Is there a complete gap above band 2 of a hexagonal lattice with space group P6₃/mmc?

An atom in the infinite continuum has H = −∇² + V with

V = 0.5 [cos x + cos y + cos(x − y)] + 0.5 [sin x − sin y − sin(x − y)] sin z.

The coordinates are the phases bᵢ·r of the cell's reciprocal basis, so ∇² = ∂x² + ∂x∂y + ∂y² + 0.5∂z², with energies in units of ħ²b₁²/2m. Reciprocal vectors G = (h, j, l) have integer entries, and |G|² = h² + hj + j² + 0.5l². Bound Δ = min E₃(k) − max E₂(k), over the whole Brillouin zone of the primitive cell.

Bounds are rounded outwards (lower ones down, upper ones up), and squared distances are rounded up. Percentages and bounds on Δ come from the printed numbers, unless marked “before rounding” or “by slope”.

Term by term V ≥ −(0.5×3 + 0.5×3) = −3, and subdividing the cell proves V ≥ v = −2.05. Treated as separate oscillators (uncertified), the wells give Δ ≈ 1.1.

well at (in units of π) | per primitive cell | V | curvatures κ | quanta √(2κ) | lowest level
(4/3, 2/3, 1/2) | 2 | −2.05 | 0.650, 1.02, 1.02 | 1.14, 1.43, 1.43 | −0.05

Symmetry and time reversal leave 1/24 of the zone, a polyhedron with corners Γ = (0, 0, 0), A = (0, 0, 1/2), M = (1/2, 0, 0), K = (1/3, 1/3, 0), L = (1/2, 0, 1/2) and H = (1/3, 1/3, 1/2), where |k|² ≤ 11/24. Plane waves up to a cutoff give upper bounds. On the rest H(k) ≥ d(G) = (|G| − |k|max)² − 2.05. If every d exceeds 0.5, subtracting Σ V|G⟩⟨G|V/(d − 0.5) over them (Schur) gives a lower matrix, whose levels below 0.5 are lower bounds at every k. Where a coarse search puts the edges, the two matrices give:

G² up to | waves | least d | E₂ at Γ | E₃ at Γ
2 | 23 | (√3 − 0.677)² − 2.05 ≈ −0.9 | ≤ −0.152, no lower bound | ≤ 0.282, no lower bound
4.5 | 73 | (√5 − 0.677)² − 2.05 ≈ 0.4 | ≤ −0.248, no lower bound | ≤ 0.206, no lower bound
7.5 | 157 | (√8 − 0.677)² − 2.05 ≈ 2.6 | [−0.25167, −0.25093] | [0.20242, 0.20283]

With 157 waves, the symmetry points and corners show that Δ ≤ 0.203 + 0.252 = 0.455:

k | levels for V = 0 | lower bands, roughly | E₂ | E₃
Γ | 0, 1/2 (×2) | −0.46 | [−0.252, −0.250] | [0.202, 0.203]
A | 1/8 (×2), 9/8 (×14) | −0.38 | [−0.381, −0.379] | [0.411, 0.414]
M | 1/4 (×2), 3/4 (×6) | −0.38 | [−0.312, −0.309] | [0.334, 0.336]
K | 1/3 (×3) | −0.34 | [−0.346, −0.343] | [0.406, 0.409]
L | 3/8 (×4) | −0.34 | [−0.343, −0.340] | [0.247, 0.249]
H | 11/24 (×6) | −0.33 | [−0.337, −0.334] | [0.241, 0.244]

In between, use that H(k) − |k|² is affine in k. Cut the domain into eight cells and freeze the two lowest states of each centre. Their top Ritz value is at least E₂ and convex in k, so the corners prove E₂ ≤ −0.145:

corners (worst 6 cells) | top Ritz value there
Γ, A, L, (1/6, 1/6, 1/4) | −0.145, −0.316, −0.211, −0.277
Γ, M, (1/4, 0, 1/4), (1/6, 1/6, 1/4) | −0.158, −0.218, −0.283, −0.275
Γ, M, (1/6, 1/6, 0), (1/6, 1/6, 1/4) | −0.158, −0.230, −0.265, −0.264
(1/6, 1/6, 1/4), M, L, H | −0.259, −0.230, −0.295, −0.266
(1/4, 0, 1/4), M, L, (1/6, 1/6, 1/4) | −0.276, −0.240, −0.273, −0.267
(1/6, 1/6, 0), M, K, (1/6, 1/6, 1/4) | −0.254, −0.264, −0.296, −0.244

For E₃, cut the domain afresh, and in each cell add to the lower matrix a large multiple of the projector on the centre's two lowest states. That has rank two, so the least eigenvalue μ is still at most E₃. For any point c, μ − |k − c|² is concave in k, so its least value at the corners bounds the whole cell. With rounded entries this gives E₃ ≥ 0.144:

corners (worst 6 cells) | μ there | c | squared distance to c | least difference
Γ, A, (1/4, 0, 1/4), (1/6, 1/6, 1/4) | 0.145, 0.370, 0.253, 0.247 | (0.01, 0.01, 0.01) | 0.001, 0.121, 0.085, 0.103 | 0.144
(1/6, 1/6, 1/4), M, K, H | 0.227, 0.312, 0.379, 0.173 | (0.31, 0.28, 0.42) | 0.065, 0.150, 0.093, 0.008 | 0.162
(1/4, 0, 1/4), A, L, (1/6, 1/6, 1/4) | 0.248, 0.393, 0.174, 0.241 | (0.43, 0.03, 0.45) | 0.059, 0.200, 0.005, 0.073 | 0.168
Γ, M, (1/4, 0, 1/4), (1/6, 1/6, 1/4) | 0.186, 0.306, 0.244, 0.249 | (0.13, 0, 0) | 0.017, 0.137, 0.046, 0.067 | 0.169
(1/6, 1/6, 1/4), M, L, H | 0.251, 0.274, 0.214, 0.191 | (0.39, 0.21, 0.37) | 0.069, 0.102, 0.042, 0.020 | 0.171
(1/6, 1/6, 1/4), A, L, H | 0.243, 0.394, 0.206, 0.194 | (0.34, 0.19, 0.5) | 0.066, 0.217, 0.032, 0.020 | 0.174

Conversely, E₂ ≥ −0.25167 at Γ and E₃ ≤ 0.20283 there too, so Δ ≤ 0.45450. The slack is the distance to that, as a share of its size. Now bisect the worst cell repeatedly, each half keeping its parent's bound if that is better. Here the corner values and distances aren't rounded. For comparison, the last column uses only that √(E + 2.05) has slope at most 1 in k, with at least as many cells.

cells | max E₂ ≤ | min E₃ ≥ | Δ ≥ | slack | time | Δ ≥, by slope
3 + 3 | −0.042 | 0.021 | 0.063 | 86% | 51 ms | −1.824
8 + 8 | −0.145 | 0.144 | 0.289 | 36% | 0.2 s | −1.337
40 + 40 | −0.2466 | 0.1994 | 0.4460 | 1.9% | 1.2 s | −0.509
200 + 200 | −0.2509 | 0.2024 | 0.4533 | 0.26% | 6.6 s | −0.016

So 0.4533 ≤ Δ ≤ 0.45450, and the gap is complete. Before rounding, the cutoff's uncertainty in the two levels behind the upper bound makes up nearly all of this interval. Discarding the cells whose bounds rule them out puts the minimum within 0.043 of Γ, up to symmetry. The oscillator estimate is about 2.4 times the gap.

The same proof at other depths gives:

V scaled by | max E₂ | min E₃ | Δ
0.25 | [0.459, 0.464] | [0.393, 0.395] | [−0.071, −0.064]
0.5 | [0.268, 0.271] | [0.369, 0.395] | [0.098, 0.127]
0.75 | [0.026, 0.028] | [0.320, 0.321] | [0.292, 0.295]
1 | [−0.25167, −0.2509] | [0.2024, 0.20283] | [0.4533, 0.45450]

The gap opens between 0.25 and 0.5 times this depth.